Closed-walk bounds for the Kitaev model on the simplex-decorated hyperhoneycomb lattice, K = (2, 1, 3, 3)

Spins 1/2, with their three Pauli matrices Γ, sit on the infinite hyperhoneycomb lattice with every site replaced by a fully connected group of sites, one for each of its bonds. Its 3D cell has twelve sites (A1 to A8, B1 to B4), and B4(0,0,−1) is B4 shifted by (0,0,−1) cells. Each cell's 18 bonds form four symmetry classes:
class 1, K₁ = 2: A1–B1, A2–B2, A3–B1, A4–B3, A5–B3, A6–B4, A7–B2, A8–B4 (making three-site paths)
class 2, K₂ = 1: A1–A3, A2–A7, A4–A5, A6–A8 (making dimers)
class 3, K₃ = 3: B1–B3, B2–B4(0,0,−1) (making dimers)
class 4, K₄ = 3: A1–A2, A3–A7(0,1,0), A4–A6, A5–A8(−1,0,0) (making dimers)
A site uses a different Γ for each of its bonds in H = Σ K ΓᵢΓⱼ. Bound the ground-state energy per site, e, without assuming a flux sector.

Bounds are rounded outwards (lower ones down, upper ones up). Gaps come from the printed bounds.

Kitaev's mapping turns H into free Majorana fermions with conserved bond signs uᵢⱼ = −uⱼᵢ = ±1. For the best signs, e = −⟨|ε|⟩/2, averaged over the eigenvalues ε of Mᵢⱼ = iKuᵢⱼ. Row sums show |ε| ≤ 7. The moments μₙ = ⟨εⁿ⟩ count closed walks, and odd loops cancel against their reverses. Let w₁ be the mean product of iu around these loops, from −1 (π flux) to 1:
w₁: A1–A2–B2–B4(0,0,−1)–A8(0,0,−1)–A5(1,0,−1)–A4(1,0,−1)–A6(1,0,−1)–B4(1,0,−1)–B2(1,0,0)–A2(1,0,0)–A1(1,0,0)–B1(1,0,0)–B3(1,0,0)–A5(1,0,0)–A8–A6–A4–B3–B1, four 20-site loops a cell
With ΣK² = 14 at A1 and 17 at B1,
  μ₂ = 15
  μ₄ = 351
  μ₆ = 9531
  μ₈ = 277263
  μ₁₀ = 8378235
  μ₁₂ = 259263747
  μ₁₄ = 8155360179
  μ₁₆ = 259658747631
  μ₁₈ = 8345594556603
  μ₂₀ = 270284557633011 + 201553920w₁

Cauchy–Schwarz gives e ≥ −√μ₂/2 ≥ −1.9365. An even polynomial that touches t = |ε| from above at 5/2 and 11/2 uses more:
  940775 + 242124t² − 5552t⁴ + 64t⁶ − 901120t = (2t − 5)²(2t − 11)²(311 + 64t + 4t²) ≥ 0.
Averaging gives 901120⟨|ε|⟩ ≤ 3233867 for any flux. So e ≥ −3233867/1802240 > −1.7944.

For a trial sector, take u = 1 along each bond as listed, but −1 on B2–B4(0,0,−1), repeated in every cell. Then w₁ = −1, and this sector has μ₄ = 351 and μ₆ = 9531. Hölder's inequality gives e ≤ −√(μ₂³/μ₄)/2 ≤ −1.5504, and polynomials under |ε| of degree 8, 12, 16, 20 and 32 give −1.6891, −1.7229, −1.7373, −1.7449 and −1.7546. An uncertified band sum is −1.7573.

Any even polynomial above |ε| on [0, 7] bounds e from below once every loop is given its worst flux. A linear program picks one of each degree, and Sturm's theorem checks it. The last two columns describe the uncertified optimum.
degree | loop types | e ≥ | relative gap to −1.7546 | touches at t | w₁
2 | 0 | −1.9365 | 10% | 3.9 | –
4 | 0 | −1.8592 | 6.0% | 3.4, 7.0 | –
6 | 0 | −1.7932 | 2.2% | 2.4, 5.3 | –
8 | 0 | −1.7848 | 1.7% | 2.2, 5.1, 7.0 | –
10 | 0 | −1.7703 | 0.89% | 1.7, 4.0, 5.6 | –
12 | 0 | −1.7678 | 0.75% | 1.6, 3.8, 5.5, 7.0 | –
14 | 0 | −1.7629 | 0.47% | 1.3, 3.2, 4.9, 5.7 | –
16 | 0 | −1.7620 | 0.42% | 1.3, 3.1, 4.7, 5.7, 7.0 | –
18 | 0 | −1.7599 | 0.30% | 1.1, 2.7, 4.1, 5.2, 5.8 | –
20 | 1 | −1.7595 | 0.28% | 1.1, 2.6, 4.0, 5.2, 5.8, 7.0 | −1

The best lower bound is the table's entry for degree 20, from a separate polynomial that isn't printed. So −1.7595 ≤ e ≤ −1.7546. The 0.0049 between the bounds is too wide for this energy argument to fix the sign of w₁.